Lattice gas on the spinel cation lattice, with a hard core, V₄, V₅, V₅′, ε_A and ε_B

The infinite spinel cation lattice has sites (1,1,−3), (3,−1,−1) of type A and (0,0,0), (2,2,0), (2,0,2), (0,2,2) of type B, repeated with periods (4,4,0), (4,0,4) and (0,4,4), with metric R² = x² + y² + z². Each site has an occupation n = 0 or 1, and H = Σ V nᵢnⱼ, counting each pair once, with couplings labelled by symmetry class. No two particles may form a pair of class 1, 2 or 3. A particle also costs ε_A on type A and ε_B on type B.

class | R² | example | pairs per site
1 | 8 | (0,0,0) to (2,2,0), B–B | 2
2 | 11 | (−3,1,1) to (0,0,0), A–B | 4
3 | 12 | (−1,3,−1) to (−3,1,1), A–A | 2/3
4 | 24 | (0,0,0) to (4,−2,2), B–B | 4
5 | 27 | (5,1,1) to (0,0,0), A–B | 4
5′ | 27 | (3,3,3) to (0,0,0), A–B, Δz = ±3 | 4/3

Bound the least energy per site E₀ at each density θ from 0 to close packing, for (V₄, V₅, V₅′, ε_A, ε_B) = (10, 5, 7, 7, 0) and (8, 8, 6, 0, 5).

With spatial averages θ = ⟨n⟩ and P = ⟨nᵢnⱼ⟩, the energy per site is E = 4V₄P₄ + 4V₅P₅ + (4/3)V₅′P₅′ + (1/3)ε_A θ_A + (2/3)ε_B θ_B. An inequality that holds in every state of a small cluster can be averaged over all the cluster's symmetry images. That makes it a linear constraint on these moments in any configuration, periodic or not. Below, a, b, c, … are the values on a cluster's sites, in order, and brackets give the classes of their pairs. Coexisting domains of two structures attain the chord between their points (θ, E). Kanamori's method proves a chord to be E₀ by writing E minus the chord as a sum of nonnegative terms. Overall θ = (θ_A + 2θ_B)/3.

For (10, 5, 7, 7, 0), E = (7/3)θ_A + 40P₄ + 20P₅ + (28/3)P₅′. A search of periodic cells suggests these structures, with moments (θ_A, θ_B, P₄, P₅, P₅′):
I: the empty lattice; (0, 0, 0, 0, 0); θ = 0, E = 0
II: particles only where x − y + z ≡ 4 mod 8 (6-site cell, space group R-3m); (0, 1/4, 0, 0, 0); θ = 1/6, E = 0
III: particles only at (3,7,−1), (−2,−2,0), (−2,6,0), (5,1,1), (0,−6,2), (−6,0,2), (0,2,2), with periods (4,0,4), (−4,4,8), (4,12,−8) (36-site cell, space group P-1); (1/6, 5/24, 1/12, 5/72, 1/12); θ = 7/36, E = 53/9

Chord I–II is exact, as E = (7/3)θ_A + 40P₄ + 20P₅ + (28/3)P₅′ ≥ 0.
On the 10-site cluster a (0,−2,−2), b (−2,0,−2), c (−2,−2,0), d (0,0,0), e (2,2,0), f (1,−3,1), g (−3,1,1), k (2,0,2), l (0,2,2), m (−1,−1,3) [types BBBBBAABBA], add these lines, whose means follow the arrows:
  −(f + g) − 2m → −4θ_A
  −(a + b + k + l) − 2(c + d) → −8θ_B
  ck + cl − (ae + be) → 0, in class 4
  am + bm → 2P₅
  ag + bf + em → 3P₅′
Over 37 allowed states the least sum is −2, so L₁ = 2 − 4θ_A − 8θ_B + 2P₅ + 3P₅′ ≥ 0.
On the sites of L₁, add:
  −(f + g) − 2m → −4θ_A
  2e − (a + b) − 2(c + d + k + l) → −8θ_B
  2(ck + cl) + ak + bl − (ae + be) → 4P₄
  am + bm + fl + gk − (ef + eg) → 2P₅
  −em → −P₅′
  al + bk − 2ce → 0, in a further class 6″, with R² = 32
Over 37 allowed states the least sum is −2, so L₂ = 2 − 4θ_A − 8θ_B + 4P₄ + 2P₅ − P₅′ ≥ 0.
On the 13-site cluster a (−2,0,−2), b (3,−1,−1), c (−1,3,−1), d (−2,−2,0), e (0,0,0), f (2,2,0), g (−3,1,1), k (2,0,2), l (0,2,2), m (−2,4,2), o (−1,−1,3), p (3,3,3), r (−2,2,4) [types BAABBBABBBAAB], add:
  −g → −θ_A
  −(e + f + k + l) → −4θ_B
  fg + gk − (ab + bd + mp + pr) → −2P₅
  bl + ep → 2P₅′
  bp − co → 0, in a further class 6, with R² = 32
Over 116 allowed states the least sum is −1, so L₃ = 1 − θ_A − 4θ_B − 2P₅ + 2P₅′ ≥ 0.
On a (1,1,−3), b (0,−2,−2), c (−2,0,−2), d (4,2,−2), e (2,4,−2), f (3,−1,−1), g (−1,3,−1), k (0,0,0), l (2,2,0), m (1,−3,1), o (−3,1,1), p (5,1,1), r (1,5,1), s (2,0,2), t (0,2,2) [types ABBBBAABBAAAABB], add:
  −2(f + g) → −4θ_A
  −(s + t) − 2(k + l) → −6θ_B
  kp + kr + lm + lo − (as + at) → 2P₅
  ft + gs − (bo + cm + dr + ep) → −2P₅′
  2fg + mp + or − 2(mo + pr) → 0, in class 6
Over 181 allowed states the least sum is −2, so L₄ = 1 − 2θ_A − 3θ_B + P₅ − P₅′ ≥ 0.
On a (2,−2,−4), b (4,0,−4), c (1,1,−3), d (2,−4,−2), e (0,−2,−2), f (−2,0,−2), g (6,0,−2), k (4,2,−2), l (2,4,−2), m (3,−1,−1), o (4,−4,0), p (−2,−2,0), r (6,−2,0), s (0,0,0), t (2,2,0), u (4,4,0), v (1,−3,1), w (5,1,1), β (4,−2,2), γ (2,0,2), ζ (0,2,2), η (2,−2,4), κ (4,0,4) [types BBABBBBBBABBBBBBAABBBBB], add:
  −2(c + v + w) − 6m → −12θ_A
  6ζ − 2(e + k + β) − 4(s + t + γ) → −12θ_B
  as + bt + ds + et + eγ + gt + ks + kγ + oγ + rγ + sβ + tβ − (ag + ak + ao + bd + be + br + dr + dβ + eo + go + gβ + kr) − 2(fζ + lζ + pζ + uζ + ζη + ζκ) → −12P₄
  −2(cζ + vζ + wζ) → −6P₅
Over 2,995 allowed states the least sum is −6, so L₅ = 1 − 2θ_A − 2θ_B − 2P₄ − P₅ ≥ 0.
Chord II–III is not proved: E − (212θ − 4903/135) = (109/27)L₁ + (293/27)L₂ + (581/135)L₃ + (8/15)L₄ + (46/27)L₅ ≥ 0 falls 133/135 short.
Also 1/5 − θ = (1/15)L₃ + (2/15)L₄, so close packing lies between 7/36 and 1/5.

A linear program at fixed θ also bounds E₀, starting from the range that the one-site moments leave each term alone (Fréchet's inequalities). The table gives its bound at the θ of II and III as larger clusters are admitted, and the worst gap there, relative to |E| = 53/9 of III.

θ | 1/6 | 7/36 | gap
each term alone (Fréchet) | 0 | 0 | 100%
plus L on ≤ 10 sites | 0 | 67/18 | 37%
plus L on ≤ 13 sites | 0 | 455/96 | 20%
plus L on ≤ 15 sites | 0 | 455/96 | 20%
plus L on ≤ 23 sites | 0 | 133/27 | 16%

For (8, 8, 6, 0, 5), E = (10/3)θ_B + 32P₄ + 32P₅ + 8P₅′. The candidates are:
I: θ = 0, E = 0
IV: particles only where x ≡ 3 mod 4 (6-site cell, space group F-43m); (1/2, 0, 0, 0, 0); θ = 1/6, E = 0
III: θ = 7/36, E = 25/4

Chord I–IV is exact, as E = (10/3)θ_B + 32P₄ + 32P₅ + 8P₅′ ≥ 0.
Chord IV–III is not proved: E − (225θ − 5207/135) = (173/27)L₁ + (217/27)L₂ + (289/135)L₃ + (112/15)L₄ + (2/27)L₅ ≥ 0 falls 289/270 short.
At θ = 7/36 the linear program's bound, with Fréchet's inequalities always kept, drops from 434/81 to 29/9 without L₁, 487/216 without L₂, 275/54 without L₄ and 385/72 without L₅. No other single L matters there.

The searches whose results were kept took 0.9 s, with candidate clusters and inequalities already listed.